A moment hierarchy for spins 5/2 on a ring of 11 with third-neighbour bonds

All 11 sites have spin s = 5/2. H = Σ J Sᵢ·Sⱼ over 22 bonds:
J = 1 on the path 1–2–…–11, 1–4, 1–9, 1–11, 2–5, 2–10, 3–6, 3–11, 4–7, 5–8, 6–9, 7–10, 8–11
It has 3.6×10⁸ states and 22 site symmetries. Enclose its ground-state energy E₀.

Bounds are rounded outwards (lower ones down, upper ones up), and μ is rounded up. Gaps and percentages come from the printed bounds.

Luttinger–Tisza. The matrix J has det(x − J) = (x − 4)(x⁵ + 2x⁴ − 5x³ − 2x² + 4x − 1)². Its lowest eigenvalue is about −3.2287 (2-fold), so J + μ ⪰ 0 for μ = 3.229. Then H + ½Σ μSᵢ² is a sum of squares, and E₀ ≥ −½Σ μ s(s+1) = −½(11×3.229×8.75) ≥ −155.40. With s² instead, unentangled states have ⟨H⟩ ≥ −111.00.

Or split H into solvable pieces and their symmetry images, and add up the minima. S(A) sums the spins on the sites A:
  0.5 S₁·S(2,4,9,11) ≥ −0.5×(5/2)×(10 + 1) = −13.75 [11 images]
Pairs in several pieces get their full J: 2×0.5 = 1 on 1–2, 1–4 (and pairs equivalent by symmetry). So E₀ ≥ −11×13.75 = −151.25. Luttinger–Tisza's optimum would make 0.5 S₁·S(2,4,9,11) ≈ −14.13, below its minimum.

From above, couple spins of sizes a and b to c (a ⊗ b → c), step by step. In a coupled state Sᵢ acts as gᵢS(A) (projection theorem), with g = 1 at first. Joining A to B adds the energy K times the product S(A)·S(B), where K = Σ J gᵢgⱼ over the bonds between them:
  Align S(1,10) to 5: g = 1/2.
  Align S(2,4,6) to 15/2: g = 1/3.
  Align S(3,5) to 5: g = 1/2.
  Align S(7,9) to 5: g = 1/2.
  S(7,9) with S₈, 5 ⊗ 5/2 → 5/2: product (8.75 − 30 − 8.75)/2 = −15, K = 2×1×(1/2) = 1, energy −15; g scales by (30 − 15)/8.75 = 12/7 and −5/7.
  S(2,4,6) with S(3,5), 15/2 ⊗ 5 → 5/2: product (8.75 − 63.75 − 30)/2 = −42.5, K = 6×1×(1/3)×(1/2) = 1, energy −42.5; g scales by (63.75 − 42.5)/8.75 = 17/7 and −10/7.
  S(2…6) with S(7,8,9), 5/2 ⊗ 5/2 → 3: product (12 − 8.75 − 8.75)/2 = −2.75, K = 3×1×(17/21)×(6/7) + 1×(−5/7)×(−5/7) = 127/49, energy −1397/196; g scales by 1/2 and 1/2.
  S(2…9) with S₁₁, 3 ⊗ 5/2 → 11/2: product (35.75 − 12 − 8.75)/2 = 7.5, K = 2×1×(−5/14) = −5/7, energy −75/14; g scales by (12 + 7.5)/35.75 = 6/11 and 5/11.
  S(1,10) with S(2…9,11), 5 ⊗ 11/2 → 1/2: product (0.75 − 30 − 35.75)/2 = −32.5, K = 3×1×(17/77)×(1/2) + 3×1×(18/77)×(1/2) + 2×1×(5/11)×(1/2) = 25/22, energy −1625/44.
So E₀ ≤ −15 − 42.5 − 1397/196 − 75/14 − 1625/44 < −106.91, with S = 1/2.

Matrix-product states of spin 1/2 keeping 10, 30, 100 and 300 multiplets (14 s) certify E₀ ≤ −120.26, −123.47, −123.77 and −123.78. From below, minimize ⟨H⟩ over moments that obey ⟨O†O⟩ ≥ 0 for O in a growing span of operators, and two commutator conditions that any ground state meets. Quadratics are Sᵢ·Sⱼ, Sᵢ×Sⱼ and the symmetric traceless tensors SᵢᵃSⱼᵇ (also with i = j). Gaps are relative to the best trial energy, −123.78:
  the identity and the 11 spins, which is Luttinger–Tisza with the best μ (5 moments, <0.1 s): E₀ ≥ −155.39, gap 26%
  + quadratics on the 22 bonds (54 moments, <0.1 s): E₀ ≥ −126.57, gap 2.3%
  + quadratics on all 55 pairs (95 moments, 0.1 s): E₀ ≥ −125.55, gap 1.4%
  + ⟨[H, Sᵢ·Sⱼ×Sₖ]⟩ = 0 (95 moments, <0.1 s): E₀ ≥ −125.52, gap 1.4%
  + ⟨[O†, [H, O]]⟩ ≥ 0 (95 moments, 0.4 s): E₀ ≥ −125.09, gap 1.1%
  + Sᵢ(Sⱼ·Sₖ) and Sᵢ·Sⱼ×Sₖ on connected sites (843 moments, 2 s): E₀ ≥ −124.17, gap 0.32%
So −11.289 ≤ E₀/11 ≤ −11.252. Entanglement gains at least −111 + 123.78 = 12.78, and the enclosure's width, 0.39, is 3.1% of that.

The quadratics gain 29.84 in reaching −125.55. That bound falls to −128.11 (9% of the gain lost) without Sᵢ·Sⱼ, falls to −148.42 (77% of the gain lost) without Sᵢ×Sⱼ and falls to −125.58 (under 1% of the gain lost) without the tensors.

Uncertified mean ⟨Sᵢ·Sⱼ⟩ in the last relaxation (trial state in brackets):
  distance 1: −6.71 (−6.69) on 11 pairs like 1–2, −4.57 (−4.56) on 11 pairs like 1–4
  distance 2: 5.21 (5.21) on 11 pairs like 1–3, 2.56 (2.56) on 11 pairs like 1–5, −0.86 (−0.86) on 11 pairs like 1–6
The pieces' gap of 22% arises as the trial state's unrounded correlations give 0.5 S₁·S(2,4,9,11) ≈ −11.3 against −13.75.

With ⟨H⟩ at most the trial energy, quadratics and commutators certify that in any ground state ⟨Sᵢ·Sⱼ⟩, averaged over the 11 pairs like 1–4, is in [−4.79, −4.43], out of [−8.75, 6.25]. Likewise S(S+1) ≤ 4.2, so the total spin is at most 3/2.